Slowest relaxation of a stirred mixture of 4 species

N particles react by
A + B ⇌ A + C, k = 2 forward, 4 back
A + B ⇌ B + D, k = 1 forward, 3 back
A + C ⇌ 2B, k = 8 forward, 6 back
A + D ⇌ 2B, k = 8 forward, 6 back
B + C ⇌ 2C, k = 1 forward, 2 back
B + D ⇌ 2D, k = 1 forward, 2 back
2C ⇌ C + D, k = 1 forward, 1 back
at rates k·nn′/N, or k·n(n − 1)/N for like reactants. Bound the master equation's least nonzero decay rate Δ, over all compositions, as N → ∞.

All bounds are rounded outwards (lower ones down, upper ones up). The percentage width comes from the printed bounds.

Write dp/dt = −Hp/N. Detailed balance holds at A:B:C:D = 3:2:1:1, so H is similar to a sum of positive terms hᵢⱼ, one for each pair of particles. Two particles: H = [[3,−4,0,0,−3,0], [−2,12,0,−12,0,0], [0,0,8,−12,0,0], [0,−8,−8,24,0,0], [−1,0,0,0,4,−4], [0,0,0,0,−1,4]] on AB,AC,AD,BB,BD,DD; H = [[1,−4,0], [−1,6,−1], [0,−2,1]] on BC,CC,CD; and H = 0 on any other pair. So a pair term has norm at most 32.618.

Upper bounds. The fractions obey a′ = −ab − 8ac − 8ad + 12b² + 3bd, b′ = −2ab + 20ac + 16ad − 24b² − bc − bd + 2c² + 2d², c′ = 2ab − 12ac + 6b² + bc − 3c² + cd, d′ = ab − 8ad + 6b² − 2bd + c² − cd − 2d². Near an equilibrium, linear observables are eigenfunctions up to an error of order 1/√N, so each nonzero eigenvalue x of the linearized dynamics is at least Δ. Among the species present, its matrix is minus the Jacobian. For absent species it is instead minus the rate matrix of one such particle in that background, which counts as lost when a reaction leaves two of them. For example, by composition A:B:C:D,
1:0:0:0 has [[0,0,0,0], [0,3,−4,0], [0,−2,12,0], [0,0,0,8]], x(x − 8)(x² − 15x + 28) = 0, so Δ ≤ (15 − √113)/2 ≤ 2.185.
3:2:1:1 has [[18,−48,24,18], [−32,104,−62,−50], [8,−31,39,−1], [6,−25,−1,33]]/7, x(49x³ − 1358x² + 6934x − 6156) = 0, so Δ ≤ 1.127.

Lower bounds. H² sums products of pair terms that coincide (≥ 0), share one particle (T) or are disjoint (R ≥ 0). If T + tR ≥ κH for n particles and some fixed t, averaging over the n-subsets of N particles gives T + tR(n − 3)/(N − 3) ≥ κH(N − 2)/(n − 2). For large N the left side is at most H², so Δ ≥ κ/(n − 2).

Lower bounds on Δ as n grows. Knabe's version uses only the n-particle gap ε and the pair term's norm, and the other columns are κ/(n − 2):
n | largest matrix | gap ε of H ≥ | Knabe (ε − 32.618)/(n − 2) | t = 0 | t = 1 | t = 100 | seconds
3 | 19 | 1.833 | none | fails (≈ −9.6) | fails (≈ −9.6) | fails (≈ −9.6) | 0.02
4 | 34 | 3.489 | none | fails (≈ −4.0) | fails (≈ −3.0) | fails (≈ −1.1) | 0.03
5 | 55 | 4.492 | none | fails (≈ −2.1) | fails (≈ −1.3) | 0.0347 | 0.04
7 | 119 | 6.328 | none | fails (≈ −0.75) | fails (≈ −0.29) | 0.811 | 0.06
10 | 285 | 9.431 | none | fails (≈ −0.21) | 0.282 | 1.065 | 0.4

So 1.065 ≤ Δ ≤ 1.127, a width of 5.5% of the upper bound. A worst state (uncertified) at n = 10, t = 100 has mean composition 45:25:15:15%, against 43:29:14:14% for the best equilibrium above.